Delsarte–Yudin bounds for 71 axes on ℝP³ with the frame potential (1 − r²)⁸

N = 71 undirected axes in ℝ⁴ act as classical particles. Two at an angle θ have the distance r = sin θ. (As unit quaternions they are orientations of a rigid body, and θ is half the rotation angle.) The energy E sums (1 − r²)⁸ over all 2485 pairs, and E₀ is its minimum.

Bounds are rounded outwards (lower ones down, upper ones up). Gaps come from the printed bounds, and shares of the gap are rounded so that they add up.

With t = cos²θ, a pair has f(t) = t⁸. The zonal polynomials of ℝP³ are P₁ = (4t − 1)/3, P₂ = (16t² − 12t + 1)/5, P₃ = (64t³ − 80t² + 24t − 1)/7, P₄ = (256t⁴ − 448t³ + 240t² − 40t + 1)/9, P₅ = (1024t⁵ − 2304t⁴ + 1792t³ − 560t² + 60t − 1)/11, … By the addition theorem, each structure factor S_k = 1 + (2/71) Σ_pairs P_k(t) is a sum of squares. For h = Σ c_k P_k,
E = 2520.5 c₀ − 35.5 h(1) + Σ_pairs (f − h) + 35.5 Σ_(k≥1) c_k S_k,
so E₀ ≥ 2520.5 c₀ − 35.5 h(1) if h ≤ f and c₁, c₂, … ≥ 0.

Where should h touch f? The uniform moments are ⟨t^j⟩ = 1/4, 1/8, 5/64, 7/128, 21/512, 33/1024, … If S₁ to S_m vanished, a particle's 70 partners would have Σ t^j = 71⟨t^j⟩ − 1 = 67/4, 63/8, 291/64, 369/128, 979/512, 1319/1024, … up to j = m. Rule m, the Gauss or Radau quadrature for these sums, puts w partners at each root t of a polynomial. As f's derivatives are nonnegative, its Hermite interpolant there is an h ≤ f. Each has c_k ≥ 0, and proves E₀ ≥ 35.5 Σ w f. The last column is the rule's own 1 + Σ w P_(m+1)(t), which no real configuration can make negative. All entries are calculated from the unrounded t and w.
m | polynomial | t (w) | f(t) | lower bound | S_(m+1)
1 | 280t − 67 | 0.239 (70) | 1.075×10⁻⁵ | 0.02 | −12
2 | t(134t − 63) | 0 (34.37), 0.470 (35.63) | 0, 0.002387 | 3.0 | −7.7
3 | 976t² − 672t + 51 | 0.087 (49.27), 0.602 (20.73) | 3.236×10⁻⁹, 0.01718 | 12.63 | −4.7
4 | t(272t² − 240t + 39) | 0 (21.85), 0.215 (34), 0.668 (14.15) | 0, 4.529×10⁻⁶, 0.03944 | 19.82 | −1.9
5 | 2304t³ − 2320t² + 528t − 15 | 0.033 (32.26), 0.287 (25.6), 0.687 (12.15) | 1.424×10⁻¹², 4.552×10⁻⁵, 0.04979 | 21.508 | 2.0
At m = 6, the rule has a root outside (0, 1). Rule 5 has S₇ = 4.9, S₈ = −3.5, S₉ = 1.9, S₁₀ = 0.80, S₁₁ = 1.3.

For an explicit h of degree 4, round the nodes to 0, 0.2, 0.2, 0.65, 0.65 (doubled where h is tangent). Calculated unrounded and shown to 6 decimals, f's divided differences are
order 0: 0, 0.000003, 0.000003, 0.031864, 0.031864
order 1: 0.000013, 0.000102, 0.070804, 0.392178
order 2: 0.000448, 0.157115, 0.714164
order 3: 0.241027, 1.237887
order 4: 1.533631
h = 0.000013t + 0.000448t(t − 0.2) + 0.241027t(t − 0.2)² + 1.533631t(t − 0.2)²(t − 0.65)
= −0.03031t + 0.364127t² − 1.369286t³ + 1.533631t⁴
= 0.014833 + 0.107644 P₁ + 0.177987 P₂ + 0.143781 P₃ + 0.053917 P₄.
Here f − h = t(t − 0.2)²(t − 0.65)² f⁽⁵⁾(ξ)/120 ≥ 0, h(1) = 0.498162 and E₀ ≥ 19.7.

Rule 5 violates S₈ ≥ 0. Linear programs go further, with h ≤ f proved in interval arithmetic.
degree | k > 5 held at S_k ≈ 0 | nearest shells t (w) with w ≥ 0.01, uncertified | lower bound | next S_k ≤ −0.002 (k ≤ 20) | seconds
8 | 8 | 0.079 (22.85), 0.31 (21.91), 0.69 (11.8) | 21.653 | S₉ = −1.9 | 0.04
9 | 8, 9 | 0.157 (17.93), 0.345 (16.16), 0.693 (11.47) | 21.741 | S₁₀ = −0.13 | 0.06
10 | 8, 9, 10 | 0.164 (17.5), 0.348 (15.63), 0.693 (11.46) | 21.744 | S₁₅ = −0.69 | 0.08
15 | 8, 9, 10, 15 | 0.167 (17.02), 0.348 (15.53), 0.693 (11.45) | 21.744 | – | 0.1

The best of 1000 numerical descents has, numerically, 37 kinds of site, with t from 0 to 0.752. Its verified energy gives 21.744 ≤ E₀ ≤ 22.051. Relative to the upper bound, the gap is 100% at degree 1, 86% at 2, 43% at 3, 10% at 4, 2.5% at 5, 1.8% at 8, 1.4% at 9, 1.4% at 10 and 1.4% at 15.

Of the remaining gap of 0.307, Σ (f − h) supplies 42.3% (all shares are uncertified, and from unrounded values). Here the trial's pairs are assigned to the relaxed optimum's nearest shell in t:
r | partners, relaxed | partners, trial | share of gap
0.554 | 11.5 | 11.97 | 36.4%
0.807 | 15.5 | 12.79 | 5.6%
0.913 | 17.0 | 18.62 | 0.3%
0.976 | 6.24 | 8.34 | under 0.1%
0.993 | 19.7 | 18.28 | under 0.1%
The S_k supply 57.7%, with 5.2% from those that the next table leaves out. Forbidding P_k at degree 15 adds the last column to the relative gap. A 0 means zero within the solvers' tolerance.
k | c_k | relaxed S_k | trial S_k | share of gap | loss
1 | 0.137 | 0 | 5.9×10⁻⁵ | 0.1% | 99%
2 | 0.235 | 0 | 0.00023 | 0.6% | 97%
3 | 0.214 | 0 | 0.0013 | 3.1% | 76%
4 | 0.116 | 0 | 0.0019 | 2.6% | 40%
5 | 0.0316 | 0 | 0.023 | 8.4% | 6.4%
6 | 0 | 2.7 | 3.1 | 0% | 0
7 | 0 | 2.5 | 1.3 | 0% | 0
8 | 0.00383 | 0 | 0.39 | 17.5% | 0.97%
9 | 0.00297 | 0 | 0.58 | 20.2% | 0.40%

No slack term can exceed the gap, so a ground state has S₁ ≤ 0.307/(35.5c₁) ≤ 0.064.